Local-energy lower bounds in the S sector of (K⁻, π⁻, d)

Particle 1 is a kaon of mass 3.537, 2 is a pion of mass 1, and 3 is a deuteron of mass 13.44, idealized as nonrelativistic point charges in continuous space. With ħ, e and the pion's mass set to 1,
H = p₁²/7.074 + p₂²/2 + p₃²/26.88 − 1/r₁ − 1/r₂ + 1/r₁₂,
where r₁ and r₂ are measured from particle 3 and p₃ = −p₁ − p₂.
The S sector has L = 0 and even parity. Its continuum starts at E∞ = −1.40004947…, the 1s energy of (K⁻, d), whose reduced mass is about 2.800. Bound the bottom E₁ of its spectrum from below without knowing any higher level, with gaps relative to |E∞|.

Bounds are rounded outwards (lower ones down, upper ones up). Gaps come from the printed numbers, as does the final percentage, which is rounded up.

Barta's inequality. Take φ = exp(−S), which needn't be normalizable. Writing ψ = φf gives ⟨H⟩ = ∫ |φ|² Σᵢ|∇ᵢf|²/(2mᵢ) + ⟨Hφ/φ⟩, so E₁ is at least the infimum of the local energy Hφ/φ = V + Σᵢ(ΔᵢS − |∇ᵢS|²)/(2mᵢ). The poles of the potential V cancel if S's slope in each distance is exactly that pair's reduced mass times its attraction, here 2.8000990 × 1, (336/361) × 1 and −(3537/4537) × 1. That gives S₀ ≈ 2.80010r₁ + 0.930748r₂ − 0.779590r₁₂ and, with θᵢ the angle at particle i,
Hφ/φ ≈ −2.255 + 0.617 cos θ₁ + 0.726 cos θ₂ − 0.194 cos θ₃.
This is least on a straight line, since a stationary triangle would need all three cosines' coefficients to share a strict sign. With particle 1, 2 or 3 in the middle it is −2.340, −2.558 or −0.718, so E₁ ≥ −2.56. Dropping the repulsion and p₃² gives −2.2685, which is better. From above, 126 Hylleraas terms reach only −1.3999909, so the bound is E₁ ≤ E∞ ≤ −1.4000494.

Cubic corrections. Take S = S₀ + P/(ℓ² + r₁² + r₂²) with ℓ = 2, where the cubic P leaves those slopes unchanged wherever two particles meet. Hφ/φ is concave in P, so the best P solves a convex problem. Its terms were dropped one at a time, always the one least missed on a sample of triangles. The table admits them in the reverse order, and gives the best bound so far:
term added | E₁ ≥ | gap/|E∞|
r₁₂² | −2.56 | 0.83
r₂(r₁² − r₁₂²) | −2.56 | 0.83
r₁³ | −2.369 | 0.69
r₂³ | −1.893 | 0.35
r₁(r₂² − r₁₂²) | −1.748 | 0.25
r₁₂³ | −1.706 | 0.22
[r₁r₂(r₁ + r₂ − r₁₂) + r₁₂(r₁² + r₂²)/2] | −1.591 | 0.14
r₂² | −1.572 | 0.12
r₁₂(r₁² − r₂²) | −1.564 | 0.12
r₁² | −1.55 | 0.11
With all the terms, ℓ = 0.4 gives −1.624, ℓ = 0.9 gives −1.556 and ℓ = 5 gives −1.685.

Certificates. Clearing denominators turns Hφ/φ − E into a polynomial of degree 11, and its Bernstein coefficients are checked to be nonnegative on boxes of size and shape that cover all triangles, however large. With P's coefficients rounded, which can cost a little,
P = 0.91r₁₂² − 0.99r₁³ − 0.5r₂³ − 0.5r₂(r₁² − r₁₂²) proves E₁ ≥ −1.899;
P = 1.04r₁₂² − 0.547r₁³ − 0.468r₂³ − 0.136r₁(r₂² − r₁₂²) − 0.243r₂(r₁² − r₁₂²) proves E₁ ≥ −1.75;
P = 0.186r₂² + 0.902r₁₂² − 1.26r₁³ − 0.932r₂³ − 0.622r₁₂³ − 0.85r₁(r₂² − r₁₂²) − 1.03r₂(r₁² − r₁₂²) + 0.992[r₁r₂(r₁ + r₂ − r₁₂) + r₁₂(r₁² + r₂²)/2] proves E₁ ≥ −1.574. On a few triangles, the local energy of S₀ compares as follows with that for the last P, whose three parts use the unrounded slopes:
r₁, r₂, r₁₂ | Hφ/φ for S₀ | S's three slopes | V | terms linear in S | quadratic term | Hφ/φ
0.7, 1.4, 0.7 | −2.34 | 2.57, 0.427, −0.246 | −0.714 | 1.247 | −1.471 | −0.938
0.7, 1.4, 1.4 | −1.51 | 2.59, 0.535, −0.0331 | −1.43 | 1.51 | −1.35 | −1.27
1.4, 0.7, 0.7 | −2.56 | 1.95, 0.871, −0.273 | −0.714 | 1.402 | −1.345 | −0.657
1.4, 2.1, 2.8 | −1.15 | 2.32, 0.472, 0.131 | −0.83 | 0.58 | −1.19 | −1.44
1.4, 7, 7 | −1.50 | 2.79, −0.0552, 0.209 | −0.71 | 0.69 | −1.42 | −1.44
2.1, 2.8, 3.5 | −1.30 | 2.09, 0.375, 0.229 | −0.55 | 0.32 | −1.04 | −1.27
2.8, 3.5, 0.7 | −2.34 | 2.17, 0.409, −0.407 | 0.786 | −0.215 | −1.186 | −0.615
3.5, 1.4, 2.8 | −2.04 | 1.40, 1.02, 0.173 | −0.643 | 0.925 | −0.999 | −0.717

What holds the cubic bound down at ℓ = 2. The dual optimum (uncertified) is a distribution over the triangles where Hφ/φ is least. Each row merges nearby triangles and shows the heaviest:
weight | r₁, r₂, r₁₂
54% | 0.86, 2.58, 3.10
19% | ≈ 0, 1.83, 1.83 (flat)
11% | infinitely large, as 1.00 : 1.00 : ≈ 0 (flat)
8% | 0.452, 0.452, ≈ 0 (flat)
4% | infinitely large, as 1.00 : ≈ 0 : 1.00 (flat)
3% | infinitely large, as ≈ 0 : 1.00 : 1.00 (flat)
1% | all others

Higher degrees. Take S = S₀ + P/(ℓ² + r₁² + r₂²)ⁿ, with P of degree 2n + 1 and ℓ from a coarse scan:
n | coefficients | ℓ | E₁ ≥ | gap/|E∞| | seconds
1 | 10 | 2 | −1.55 | 0.11 | 0.6
2 | 40 | 2 | −1.40043 | 2.7e-4 | 10
3 | 98 | 3 | −1.4000636 | 1.0e-5 | 70
At n = 3 the search stopped at its tolerance, 1e-5 of the energy.
So −1.4000636 ≤ E₁ ≤ −1.4000494. That doesn't decide whether the π⁻ binds, but any binding is under 0.0011% of |E∞|.